22 free fermions in a polyomino of 15 squares

· A B · ·
· C · D ·
E F G H I
J K L M ·
N O · · ·

A to O are unit squares. Spinless fermions fill the lowest 22 levels λₙ of the continuum −∇² in their union, which has hard walls. Bound each level and the total energy. Which level is sin πx sin πy?

Bounds are rounded outwards (lower ones down, upper ones up). Gaps and percentages come from the printed bounds.

With area 15, the Li–Yau bound on the sum is 2π×22²/15 ≥ 202.7. Cutting the region into rectangles, and freeing each side that isn't entirely wall, lowers every level. A rectangle's levels are π² times the sum of (half-waves/length)² along x and y:

piece | size | hard on | levels/π²
AB | 2×1 | left, right, top | (1/2)² + (1/2)² = 1/2; 1 + (1/2)² = 5/4; too high: (1/2)² + (3/2)² = 5/2
C | 1×1 | left, right | 1 + 0 = 1; too high: 1 + 1 = 2
D | 1×1 | left, right, top | 1 + (1/2)² = 5/4; too high: 1 + (3/2)² = 13/4
EFJKNO | 2×3 | left, bottom | (1/4)² + (1/6)² = 13/144; (1/4)² + (1/2)² = 5/16; (3/4)² + (1/6)² = 85/144; (1/4)² + (5/6)² = 109/144; (3/4)² + (1/2)² = 13/16; (3/4)² + (5/6)² = 181/144; (1/4)² + (7/6)² = 205/144; (5/4)² + (1/6)² = 229/144; (5/4)² + (1/2)² = 29/16; too high: (3/4)² + (7/6)² = 277/144
GHLM | 2×2 | bottom | 0 + (1/4)² = 1/16; (1/2)² + (1/4)² = 5/16; 0 + (3/4)² = 9/16; (1/2)² + (3/4)² = 13/16; 1 + (1/4)² = 17/16; 0 + (5/4)² = 25/16; 1 + (3/4)² = 25/16; (1/2)² + (5/4)² = 29/16; too high: (3/2)² + (1/4)² = 37/16
I | 1×1 | right, bottom, top | (1/2)² + 1 = 5/4; too high: (3/2)² + 1 = 13/4

Hard partitions raise every level:

piece | size | levels/π²
AC | 1×2 | 1 + (1/2)² = 5/4; 1 + 1 = 2; too high: 1 + (3/2)² = 13/4
B, D, I | 1×1 | 1 + 1 = 2; too high: 1 + 2² = 5
EFJKNO | 2×3 | (1/2)² + (1/3)² = 13/36; (1/2)² + (2/3)² = 25/36; 1 + (1/3)² = 10/9; (1/2)² + 1 = 5/4; 1 + (2/3)² = 13/9; 1 + 1 = 2; (1/2)² + (4/3)² = 73/36; (3/2)² + (1/3)² = 85/36; (3/2)² + (2/3)² = 97/36; 1 + (4/3)² = 25/9; (1/2)² + (5/3)² = 109/36; too high: (3/2)² + 1 = 13/4
GHLM | 2×2 | (1/2)² + (1/2)² = 1/2; (1/2)² + 1 = 5/4; 1 + (1/2)² = 5/4; 1 + 1 = 2; (1/2)² + (3/2)² = 5/2; (3/2)² + (1/2)² = 5/2; too high: 1 + (3/2)² = 13/4

Crouzeix–Raviart levels μₙ on triangles of diameter at most h give 1/λₙ ≤ 1/μₙ + (0.1893h)² (Liu). This proves λ₂₄ ≥ 27.4, which lets the Lehmann–Goerisch method turn 23 piecewise polynomial Ritz functions into lower bounds. Level by level, there are four lower bounds and two upper ones:

n | ≥ cut | ≥ enclosing 5×5 box | ≥ Liu | ≥ Lehmann | ≤ Ritz | ≤ partitioned
1 | 0.61 | 0.78 | 2.36 | 2.3836 | 2.3837 | 3.57
2 | 0.89 | 1.97 | 3.95 | 3.9855 | 3.9856 | 4.94
3 | 3.08 | 1.97 | 5.71 | 5.7795 | 5.7797 | 6.86
4 | 3.08 | 3.15 | 7.04 | 7.1433 | 7.1434 | 10.97
5 | 4.93 | 3.94 | 8.95 | 9.0845 | 9.0847 | 12.34
6 | 5.55 | 3.94 | 9.36 | 9.5032 | 9.5033 | 12.34
7 | 5.82 | 5.13 | 9.80 | 9.9531 | 9.9532 | 12.34
8 | 7.47 | 5.13 | 11.04 | 11.1923 | 11.1925 | 12.34
9 | 8.01 | 6.71 | 12.92 | 13.1127 | 13.1129 | 14.26
10 | 8.01 | 6.71 | 13.23 | 13.4227 | 13.4228 | 19.74
11 | 9.86 | 7.10 | 13.70 | 13.9039 | 13.9041 | 19.74
12 | 10.48 | 7.89 | 14.61 | 14.8445 | 14.8446 | 19.74
13 | 12.33 | 7.89 | 16.08 | 16.3599 | 16.3601 | 19.74
14 | 12.33 | 9.86 | 16.83 | 17.1370 | 17.1372 | 19.74
15 | 12.33 | 9.86 | 17.60 | 17.8971 | 17.8975 | 19.74
16 | 12.40 | 10.26 | 19.25 | 19.6046 | 19.6051 | 20.02
17 | 14.05 | 10.26 | 19.35 | 19.7391 | 19.7393 | 23.31
18 | 15.42 | 11.44 | 21.67 | 22.1436 | 22.1455 | 24.68
19 | 15.42 | 11.44 | 22.05 | 22.5300 | 22.5316 | 24.68
20 | 15.69 | 12.63 | 23.02 | 23.5752 | 23.5778 | 26.60
21 | 17.88 | 13.42 | 23.84 | 24.3842 | 24.3897 | 27.42
22 | 17.88 | 13.42 | 24.74 | 25.3757 | 25.3823 | 29.89

Below, bracketing sums the cut and partitioned columns, and the finer Liu row and the last row sum theirs. The other rows are separate runs. Rows with a polynomial degree use Lehmann–Goerisch and Ritz, on meshes that are plain or graded towards the re-entrant corners. Liu's totals are compared with the last upper bound.

method | size | total ≥ | total ≤ | gap/upper | time
bracketing | 6 and 6 pieces | 213 | 385 | 45% | –
Liu, h = 0.50 | 336 edges | 253.3 | – | 22% | 70 ms
Liu, h = 0.13 | 5664 edges | 317.1 | – | 1.9% | 0.9 s
degree 2 | 97 functions | no bound, as Ritz value 23 is 31.17 | 361.0 | – | 9 ms
degree 3 | 235 functions | 301 | 326 | 7.7% | 30 ms
degree 3, graded | 949 functions | 316.1 | 324.2 | 2.5% | 0.1 s
degree 5, graded | 4751 functions | 323.055 | 323.077 | 0.0068% | 0.5 s

The function sin πx sin πy vanishes on every grid line, so 2π² = 19.739… is an exact level. Only the enclosure of λ₁₇ contains it, so it is that level, and simple. It has 15 nodal domains, where Courant's theorem allows 17.